Temple's inequality for a linear-plus-quadratic potential on the half-line

(a) A particle on the half-line x > 0, with ψ(0) = 0, has H = −d²/dx² + V with V = x²/20 + x/4 (ħ²/2m = 1). E₀ is its lowest energy. Enclose E₀ from the mean and variance of H in simple states, with a proved bound on the next level.
(b) As in (a), with V = x²/5 + x/4.

Bounds are rounded outwards (lower ones down, upper ones up), ρ is rounded down, and energy variances are rounded up. Gaps and percentages come from the rounded numbers as printed.

(a) Writing ψ = xf(x) makes f a radial function in 3 dimensions, with ∇²f = f″ + 2f′/x and weight x².

Let E₁ be the next level. The isotonic potential V₀ = 49x²/1024 − 175/(1024x²) has levels eₙ = (7/32)(4n + 41/16). Since
  x²(V − V₀ − 3/8) = 11x⁴/5120 + x³/4 − 3x²/8 + 175/1024 = (x − 1)²(11x²/5120 + 651x/2560 + 673/5120) + 11x/1280 + 101/2560 ≥ 0
min–max gives E₁ ≥ 735/512 + 3/8 = 927/512.

If E₁ ≥ ρ, then (H − E₀)(H − ρ) ≥ 0, so a state of mean energy η < ρ and variance σ² gives Temple's bounds η − σ²/(ρ − η) ≤ E₀ ≤ η. Take ρ = 9/5.

For f = φ = e^(−3x/5), (H + 9/25)f = (x²/20 + x/4 + 6/(5x))φ. Averaging over the normalized φ², ⟨xⁿ⁺¹⟩/⟨xⁿ⟩ = 5(n + 3)/6, so ⟨1/x²⟩ = 18/25, ⟨1/x⟩ = 3/5, ⟨x⟩ = 5/2, ⟨x²⟩ = 25/3, ⟨x³⟩ = 625/18 and ⟨x⁴⟩ = 3125/18. Then
  (f, (H + 9/25)f) = ⟨x²/20 + x/4 + 6/(5x)⟩ = 5/12 + 5/8 + 18/25 = 1057/600
  ‖(H + 9/25)f‖² = ⟨x⁴/400 + x³/40 + x²/16 + 3x/25 + 3/5 + 36/(25x²)⟩ = 125/288 + 125/144 + 25/48 + 3/10 + 3/5 + 648/625 = 225583/60000
so η = −9/25 + 1057/600 = 841/600 and σ² = 225583/60000 − (1057/600)² < 0.657. Thus E₀ ≥ 841/600 − 0.657/(9/5 − 841/600) > −0.2478.

For f = (1 + x)φ with φ = e^(−x), (H − 1)f = (x³/20 + 3x²/10 − 7x/4 + 2)φ. Averaging over the normalized φ², ⟨xⁿ⁺¹⟩/⟨xⁿ⟩ = (n + 3)/2, so ⟨x⟩ = 3/2, ⟨x²⟩ = 3, ⟨x³⟩ = 15/2, ⟨x⁴⟩ = 45/2, ⟨x⁵⟩ = 315/4 and ⟨x⁶⟩ = 315. Then
  ‖f‖² = ⟨x² + 2x + 1⟩ = 3 + 3 + 1 = 7
  (f, (H − 1)f) = ⟨x⁴/20 + 7x³/20 − 29x²/20 + x/4 + 2⟩ = 9/8 + 21/8 − 87/20 + 3/8 + 2 = 71/40
  ‖(H − 1)f‖² = ⟨x⁶/400 + 3x⁵/100 − 17x⁴/200 − 17x³/20 + 341x²/80 − 7x + 4⟩ = 63/80 + 189/80 − 153/80 − 51/8 + 1023/80 − 21/2 + 4 = 23/20
so η = 1 + (71/40)/7 = 351/280 and σ² = (23/20)/7 − (71/280)² < 0.1. Thus E₀ ≥ 351/280 − 0.1/(9/5 − 351/280) = 45863/42840 > 1.0705.

For f = (1 + 3x/2 + 3x²/2)φ with φ = e^(−3x/2), (H − 1)f = (3x⁴/40 + 9x³/20 − 89x²/20 + 71x/8 − 13/4)φ. Averaging over the normalized φ², ⟨xⁿ⁺¹⟩/⟨xⁿ⟩ = (n + 3)/3, so ⟨x⟩ = 1, ⟨x²⟩ = 4/3, ⟨x³⟩ = 20/9, ⟨x⁴⟩ = 40/9, ⟨x⁵⟩ = 280/27, ⟨x⁶⟩ = 2240/81, ⟨x⁷⟩ = 2240/27 and ⟨x⁸⟩ = 22400/81. Then
  ‖f‖² = ⟨9x⁴/4 + 9x³/2 + 21x²/4 + 3x + 1⟩ = 10 + 10 + 7 + 3 + 1 = 31
  (f, (H − 1)f) = ⟨9x⁶/80 + 63x⁵/80 − 237x⁴/40 + 567x³/80 + 319x²/80 + 4x − 13/4⟩ = 28/9 + 49/6 − 79/3 + 63/4 + 319/60 + 4 − 13/4 = 1217/180
  ‖(H − 1)f‖² = ⟨9x⁸/1600 + 27x⁷/400 − 93x⁶/200 − 2139x⁵/800 + 10921x⁴/400 − 6553x³/80 + 34461x²/320 − 923x/16 + 169/16⟩ = 14/9 + 28/5 − 1736/135 − 4991/180 + 10921/90 − 6553/36 + 11487/80 − 923/16 + 169/16 = 5071/2160
so η = 1 + (1217/180)/31 = 6797/5580 and σ² = (5071/2160)/31 − (1217/5580)² < 0.0282. Thus E₀ ≥ 6797/5580 − 0.0282/(9/5 − 6797/5580) > 1.1696.

So 1.1696 ≤ E₀ ≤ 1.2182, a gap of 4.0% of the zero-point energy. Numerically (uncertified) E₀ ≈ 1.21202. On the same scale the lower bounds −0.2478, 1.0705 and 1.1696 miss it by 120%, 12% and 3.5%, and the upper bounds 1.4017, 1.2536 and 1.2182 by 16%, 3.4% and 0.51%. Weinstein's η − σ, which is first order in σ, gives only E₀ ≥ 1.0501 for the last state.

(b) The isotonic potential V₀ = 49x²/256 − 7/(64x²) has levels eₙ = (7/16)(4n + 11/4). Since
  x²(V − V₀ − 3/10) = 11x⁴/1280 + x³/4 − 3x²/10 + 7/64 = (x − 1)²(11x²/1280 + 7x/32 + 7/64) + 31x³/640 + 5x²/256 ≥ 0
min–max gives E₁ ≥ 189/64 + 3/10 = 1041/320.

Take ρ = 13/4.

For f = φ = e^(−3x/4), (H + 9/16)f = (x²/5 + x/4 + 3/(2x))φ. Averaging over the normalized φ², ⟨xⁿ⁺¹⟩/⟨xⁿ⟩ = 2(n + 3)/3, so ⟨1/x²⟩ = 9/8, ⟨1/x⟩ = 3/4, ⟨x⟩ = 2, ⟨x²⟩ = 16/3, ⟨x³⟩ = 160/9 and ⟨x⁴⟩ = 640/9. Then
  (f, (H + 9/16)f) = ⟨x²/5 + x/4 + 3/(2x)⟩ = 16/15 + 1/2 + 9/8 = 323/120
  ‖(H + 9/16)f‖² = ⟨x⁴/25 + x³/10 + x²/16 + 3x/5 + 3/4 + 9/(4x²)⟩ = 128/45 + 16/9 + 1/3 + 6/5 + 3/4 + 81/32 = 13589/1440
so η = −9/16 + 323/120 = 511/240 and σ² = 13589/1440 − (323/120)² < 2.2. Thus E₀ ≥ 511/240 − 2.2/(13/4 − 511/240) = 10739/64560 > 0.166.

For f = (1 + 2x)φ with φ = e^(−3x/2), (H − 2)f = (2x³/5 + 7x²/10 − 33x/4 + 31/4 − 1/x)φ. Averaging over the normalized φ², ⟨xⁿ⁺¹⟩/⟨xⁿ⟩ = (n + 3)/3, so ⟨1/x²⟩ = 9/2, ⟨1/x⟩ = 3/2, ⟨x⟩ = 1, ⟨x²⟩ = 4/3, ⟨x³⟩ = 20/9, ⟨x⁴⟩ = 40/9, ⟨x⁵⟩ = 280/27 and ⟨x⁶⟩ = 2240/81. Then
  ‖f‖² = ⟨4x² + 4x + 1⟩ = 16/3 + 4 + 1 = 31/3
  (f, (H − 2)f) = ⟨4x⁴/5 + 9x³/5 − 79x²/5 + 29x/4 + 23/4 − 1/x⟩ = 32/9 + 4 − 316/15 + 29/4 + 23/4 − 3/2 = −181/90
  ‖(H − 2)f‖² = ⟨4x⁶/25 + 14x⁵/25 − 611x⁴/100 − 107x³/20 + 6249x²/80 − 5171x/40 + 1225/16 − 31/(2x) + 1/x²⟩ = 1792/405 + 784/135 − 1222/45 − 107/9 + 2083/20 − 5171/40 + 1225/16 − 93/4 + 9/2 = 25111/6480
so η = 2 + (−181/90)/(31/3) = 1679/930 and σ² = (25111/6480)/(31/3) − (181/930)² < 0.338. Thus E₀ ≥ 1679/930 − 0.338/(13/4 − 1679/930) > 1.571.

So 1.571 ≤ E₀ ≤ 1.806, a gap of 13% of the zero-point energy. Numerically (uncertified) E₀ ≈ 1.7477. On the same scale the lower bounds 0.166 and 1.571 miss it by 91% and 10%, and the upper bounds 2.130 and 1.806 by 22% and 3.3%. Weinstein's η − σ, which is first order in σ, gives only E₀ ≥ 1.223 for the last state.